Ground state of 5 logarithmic charges on the interval (−2, 3) beside 3 fixed charges

5 classical unit charges move on the interval (−2, 3), with the pair energy −ln|x − x′|. Each also has the energy U(x) = −5 ln|x + 2| − (3/2) ln|x| − (3/2) ln|x − 3|, from a charge 5 fixed at −2, a charge 3/2 fixed at 0 and a charge 3/2 fixed at 3. Find the lowest energy E₀, and how many charges lie on each side of 0.

Bounds, including the cost of any other n, are rounded outwards (lower ones down, upper ones up). Gaps come from the printed bounds.

With the order fixed, and the number n of charges left of 0, every term is convex, so the energy lies above its tangent plane and a stationary point is that sector's minimum. Following Stieltjes, let y = Π(x − x_i). The force on x_i from the other mobile charges is y″/(2y′), and must equal U′ = −5/(x + 2) − (3/2)/x − (3/2)/(x − 3). So (x³ − x² − 6x)y″ + (16x² − 27x − 18)y′ vanishes at all 5 zeros of y, and is a multiple of y. The leading power fixes the factor as 100x + λ, with λ still free.

Moving 100xy to the left leaves a tridiagonal eigenvalue problem for λ:
1 ↦ −100x
x ↦ −84x² − 27x − 18
x² ↦ −66x³ − 56x² − 48x
x³ ↦ −46x⁴ − 87x³ − 90x²
x⁴ ↦ −24x⁵ − 120x⁴ − 144x³
x⁵ ↦ −155x⁵ − 210x⁴
The leading minors of λ minus this matrix, by the three-term recursion, are
λ
λ² + 27λ − 1800
λ³ + 83λ² − 4320λ − 100800
λ⁴ + 170λ³ − 3039λ² − 637020λ + 1922400
λ⁵ + 290λ⁴ + 10737λ³ − 1551492λ² − 45904320λ + 898387200
λ⁶ + 445λ⁵ + 50647λ⁴ − 744057λ³ − 271069020λ² − 3006201600λ + 129561120000

The last has 6 real roots. Each gives a y with a different n, as isolating its zeros in interval arithmetic shows, so every sector is covered. Σx and E use the unrounded zeros.
λ | Σx | zeros | n | E, at least
−238.27 | −3.47 | −1.339, −0.982, −0.649, −0.36, −0.14 | 5 | −3.7124
−161.003 | −0.25 | −1.241, −0.839, −0.478, −0.19, 2.498 | 4 | −17.3243
−92.705 | 2.596 | −1.119, −0.663, −0.276, 2.014, 2.639 | 3 | −26.7598
−33.561 | 5.06 | −0.963, −0.435, 1.528, 2.222, 2.707 | 2 | −32.5773
17.115 | 7.171 | −0.744, 1.067, 1.767, 2.334, 2.747 | 1 | −35.217007
63.424 | 9.101 | 0.68, 1.323, 1.914, 2.409, 2.775 | 0 | −34.9189
Each sector attains its E, so −35.217007 ≤ E₀ ≤ −35.217006, with n = 1. Any other n costs at least 0.29 more. For n = 1, y ≈ x⁵ − 7.171x⁴ + 16.81x³ − 10.87x² − 8.548x + 8.990.

Cluster bounds, for comparison. Averaging over all subsets of m charges, E is 20/(m(m − 1)) times the mean energy of a subset in the weaker field tU, with t = (m − 1)/4. The same equation gives a subset's minimum. The last column is the gap per pair, relative to the unit coupling.
m | t | best positions | minimum | factor | lower bound | gap
2 | 1/4 | 0.992, 2.633 | −4.027303 | 10 | −40.274 | 51%
3 | 1/2 | 0.826, 1.915, 2.711 | −11.17950 | 10/3 | −37.265 | 20%
4 | 3/4 | −0.736, 1.273, 2.12, 2.711 | −21.55353 | 5/3 | −35.923 | 7.1%